Two-sided bounds on the π ionization energies of 4-fluorophenol

4-Fluorophenol, C₆H₅FO, is the planar ring C(OH)–CH–CH–C(F)–CH–CH, numbered 1 to 6 in that order, with O7 on C1 and F8 on C4. The ring atoms lie on a circle in the yz plane, with z pointing from its centre to C1 and numbers increasing from +z towards +y, and outside bonds are radial (120° angles within substituents, O–H turned towards the next ring atom). It has C1–C2 = 1.41, C2–C3 = 1.40, C3–C4 = 1.39, C4–C5 = 1.39, C5–C6 = 1.40, C6–C1 = 1.40, C1–O7 = 1.35, C4–F8 = 1.34, O–H = 0.97 and C–H = 1.09 Å. Ĥ is the Coulomb Hamiltonian of 10 π electrons (48 more are frozen) in 8 orbitals: π₁² π₂² π₃² π₄² π₅² of Hartree–Fock (RHF) in cc-pVDZ, and the 3 virtual π combinations closest to the STO-3G space. Its rounded integrals define a finite-basis problem, not the continuum one. Energies are in eV, with totals counted from E(RHF) = −404.436 Eh. The Fock levels are π₁ −18.69 (84% on F8), π₂ −16.16 (64% on O7), π₃ −13.15, π₄ −9.60, π₅ −8.50 (26% on C4), π₆ 6.00 (27% each on C2 and C5), π₇ 6.49 (34% on C1) and π₈ 12.33. Percentages are uncertified weights of orbitals on atoms and, below, of vectors in excitations i → a of the RHF determinant (only the largest are listed).

ψ is the lowest of 1176 ¹A′ states (in Cs). Bound the vertical ionization energies I₁ ≤ I₂ ≤ …, counted within each symmetry, to ²A″ states of C₆H₅FO⁺ in the same orbitals, with trial spaces of up to n + 1 holes and n particles (1h, 2h1p, …) and sharp floors under higher levels. Bounds are rounded outwards. Widths are taken from the printed bounds; other table entries, intermediate steps and diagnostics use unrounded values.

As exceptions, the intervals for I + ε and comparisons between bounds come from the printed numbers. In the tables, the Ritz value θ₁ is an upper bound, and so is rounded up.

A converged Temple bound fixes ψ's energy at −1.8272. Counted from there, Ritz values θ_j are upper bounds on I_j. Let W be the Gram matrix of their residuals, with W₁₁ = σ₁². Let β_m be level m + 1, rounded down after an untimed diagonalization and proved by a Cholesky factorization, so that I_(m+1) ≥ β_m. If θ_m < β_m, the eigenvalues of the m×m matrix θ_j δ_jk − W_jk/√((β_m − θ_j)(β_m − θ_k)) are lower bounds on I₁ to I_m (Lehmann; Temple for m = 1).

²A″ has 2352 states, beginning with 91% π₅ hole, 90% π₄ hole, 75% π₃ hole and 38% π₅² → π₇, and β₁ = 9.54, β₂ = 12.01 and β₃ = 14.73. The bare π₅ hole has θ = 8.503 + 1.827, and 31% of its variance is from 2h1p terms; its largest part is 13% π₄² π₅ → π₆². At 3h2p, θ₁ = 8.593, θ₂ = 9.625, W₁₁ = 2.949, W₂₂ = 2.845 and |W₁₂| = 0.01000. Temple gives I₁ ≥ 8.593 − 2.949/(9.54 − 8.593) ≈ 5.47. For m = 2 the diagonal is 8.593 − 2.949/3.417 = 7.73 and 9.625 − 2.845/2.385 = 8.43, and the coupling 0.01000/√(3.417×2.385) = 0.00350, so I₁ ≥ 7.72 and I₂ ≥ 8.43.
space | size | ms | θ₁ | σ₁ | I₁ ≥ (m = 1) | I₁ ≥ (m = 2) | I₁ ≥ (m = 3) | I₂ without β₁ | I₃ without β₂
1h | 5 | 19 | 10.33 | 6.10 | – | −50.25 | – | [−11.84, 11.43] | ≤ 14.98
2h1p | 80 | 19 | 9.63 | 5.10 | – | −7.34 | −7.48 | [4.48, 10.61] | [4.55, 13.36]
3h2p | 470 | 37 | 8.60 | 1.72 | 5.47 | 7.72 | 8.10 | [9.06, 9.63] | [10.46, 12.14]
4h3p | 1280 | 340 | 8.55 | 1.04 | 7.46 | 8.23 | 8.36 | [9.39, 9.57] | [11.52, 12.06]
5h4p | 2027 | 1500 | 8.5204 | 0.163 | 8.4944 | 8.5128 | 8.5161 | [9.5475, 9.5501] | [12.003, 12.018]
6h5p | 2312 | 2100 | 8.5201 | 0.0745 | 8.5146 | 8.5184 | 8.5191 | [9.5496, 9.5499] | [12.0140, 12.0174]
At 3h2p, m = 3 is 6.3 times as tight as Temple.

The best bounds, including those from β, compare with Koopmans' theorem (ε is the Fock level, as rounded) as follows, for the distinct tabulated levels enclosed to within 2 eV:
state | largest part | I | width/I | Koopmans' −ε | I + ε
1 ²A″ | 91% π₅ hole | [8.5191, 8.5201] | 0.012% | 8.50 | [0.0191, 0.0201]
2 ²A″ | 90% π₄ hole | [9.5496, 9.5499] | 0.0031% | 9.60 | [−0.0504, −0.0501]
3 ²A″ | 75% π₃ hole | [12.0140, 12.0174] | 0.028% | 13.15 | [−1.1360, −1.1326]